Band gap of a local-pseudopotential model of virtual-crystal AlAs0.8P0.2 in the zincblende structure

The lattice is face-centred cubic (F4̄3m), with a = 5.62 Å. In conventional axes, a primitive cell has Al at (0, 0, 0), and As0.8P0.2 at (1/4, 1/4, 1/4). Reciprocal vectors G = (h, j, l) have integer entries that are all even or all odd, and a position τ has phase G·τ = 2π(hτ₁ + jτ₂ + lτ₃).

In eV, an electron has H = 4.76 |k + G|² + V, where |G|² = h² + j² + l², with no spin–orbit coupling and no cutoff on G. V(G) is the mean of w exp(−iG·τ) over the two atoms' positions τ. The model's form factors w vanish except at these G and their images under symmetry:

G | G² | w of Al | w of As0.8P0.2
(1, 1, 1) | 3 | −1.85 | −4.08
(2, 0, 0) | 4 | −1.17 | −2.91
(2, 2, 0) | 8 | 0.59 | 0.2
(3, 1, 1) | 11 | 0.91 | 1.05

The lowest four bands Eₙ(k) are filled. Bound the gap Δ = min E₅(k) − max E₄(k) over the whole zone.

Bounds on V, |k| and the bands are rounded outwards (lower ones down, upper ones up), and scaled squared distances up. Unless stated otherwise, percentages and bounds on Δ come from the printed numbers.

Each species' structure factor gives the Fourier coefficients:

G | count | Σ exp(−iG·τ), Al | Σ exp(−iG·τ), As0.8P0.2 | V(G)
(1, 1, 1) | 8 | 1 | i | −0.925 − 2.04i
(2, 0, 0) | 6 | 1 | −1 | 0.87
(2, 2, 0) | 12 | 1 | 1 | 0.395
(3, 1, 1) | 24 | 1 | −i | 0.455 − 0.525i

With their counts, the sizes add up to about 44.6, and subdividing the cell proves V ≥ −17.7. Symmetry and time reversal leave 1/48 of the zone, a polyhedron with corners Γ = (0, 0, 0), L = (1/2, 1/2, 1/2), X = (1, 0, 0), U = (1, 1/4, 1/4), K = (3/4, 3/4, 0) and W = (1, 1/2, 0). There |k| ≤ 1.119, so beyond a cutoff H ≥ d(G) = 4.76(|G| − 1.119)² − 17.7. Once every d exceeds 14, the Ritz matrix minus Σ V|G⟩⟨G|V/(d − 14) over omitted waves (Schur) is a lower matrix, whose levels below 14 eV are lower bounds. Where a coarse search puts the edges, the two matrices give:

waves | next G² | least d | E₄ at Γ | E₅ at X
27 | 11 | 5 | ≤ 8.85, no lower bound | ≤ 11.19, no lower bound
59 | 16 | 22 | [8.26, 8.58] | [10.26, 10.75]
137 | 27 | 61 | [8.480, 8.502] | [10.614, 10.634]
283 | 43 | 123 | [8.492607, 8.492694] | [10.62310, 10.62330]

With 283 waves, the main points of the zone have these levels.

k | levels for V = 0 | lower bands, roughly | E₄ | E₅
Γ | 0, 14.28 (×8) | −3.3, 8.5, 8.5 | [8.49, 8.50] | [11.74, 11.75]
L | 3.57 (×2), 13.09 (×6) | −1.8, 2.9, 7.6 | [7.61, 7.62] | [11.19, 11.21]
X | 4.76 (×2), 9.52 (×4) | −1.2, 2.9, 6.3 | [6.26, 6.27] | [10.62, 10.63]
W | 5.95 (×4), 15.47 (×4) | −1.1, 3.2, 5.3 | [5.68, 5.69] | [13.47, 13.48]
U | 5.36 (×3), 10.12 (×2) | −1.2, 3.1, 5.1 | [6.63, 6.64] | [11.23, 11.24]

In between, H(k) − 4.76|k|² is affine in k. So on a tetrahedron, the top Ritz value in the centre's four valence states is convex, and its corner values bound E₄ from above. For E₅, add to the lower matrix a large multiple of the projector on the centre's four lowest states. That has rank four, so the least eigenvalue μ is still at most E₅. For any point c, μ − 4.76|k − c|² is concave in k, so its least value at the corners bounds the whole cell. With rounded entries, twelve tetrahedra give E₅ ≥ 9.89:

corners (worst 6 cells) | μ there | c | 4.76 × squared distance to c | least difference
(1/2, 1/4, 0), X, U, W | 12.32, 9.89, 10.80, 13.30 | X | 1.49, 0, 0.60, 1.19 | 9.89
(1/2, 1/4, 0), L, U, W | 12.28, 10.17, 10.74, 12.99 | (0.67, 0.41, 0.41) | 1.06, 0.22, 0.77, 1.36 | 9.95
(1/2, 1/4, 0), L, K, W | 12.30, 10.16, 10.83, 12.95 | (0.58, 0.58, 0.34) | 1.10, 0.19, 0.83, 1.43 | 9.97
(1/2, 1/8, 1/8), X, U, (1/2, 1/4, 0) | 11.76, 10.02, 11.03, 12.22 | X | 1.34, 0, 0.60, 1.49 | 10.02
(1/2, 0, 0), X, (1/2, 1/8, 1/8), (1/2, 1/4, 0) | 11.28, 10.05, 11.77, 12.22 | X | 1.19, 0, 1.34, 1.49 | 10.05
(1/2, 1/8, 1/8), L, U, (1/2, 1/4, 0) | 11.77, 10.33, 10.83, 12.17 | (0.68, 0.41, 0.41) | 0.93, 0.24, 0.74, 1.08 | 10.09

Conversely, E₄ ≥ 8.492607 at Γ and E₅ ≤ 10.6233 at X, so Δ ≤ 2.130693. The slack is the distance to that, as a share of its size. Now bisect the worst cell repeatedly, each half keeping its parent's bound if that is better. Here the corner values and distances aren't rounded.

tetrahedra | max E₄ ≤ | min E₅ ≥ | Δ ≥ | slack | time
3 + 3 | 12.62 | 9.08 | −3.54 | 266% | 0.7 s
12 + 12 | 10.02 | 9.89 | −0.13 | 106% | 3.9 s
50 + 50 | 8.64 | 10.52 | 1.88 | 12% | 16 s
200 + 200 | 8.4948 | 10.6227 | 2.1279 | 0.13% | 57 s

So 2.1279 ≤ Δ ≤ 2.130693 eV in this model. Before rounding, the cutoff's uncertainty in the two levels behind the upper bound makes up 10% of this interval. Discarding the cells whose bounds rule them out puts the minimum within 0.27 of X, up to symmetry. The direct gap at Γ is at least 11.7431 − 8.492694 = 3.250406.

Measured from E₄ at Γ, band 5 at three of these points depends on the form factors as follows.

w set to 0 at | L | X | U
no shell | [2.69, 2.72] | [2.12, 2.14] | [2.73, 2.75]
G² = 3 | [−0.32, −0.31] | [−3.87, −3.86] | [−2.77, −2.76]
G² = 4 | [1.71, 1.72] | [0.68, 0.69] | [1.87, 1.88]
G² = 8 | [2.13, 2.14] | [1.98, 1.99] | [2.59, 2.60]
G² = 11 | [0.61, 0.62] | [0.51, 0.52] | [1.22, 1.23]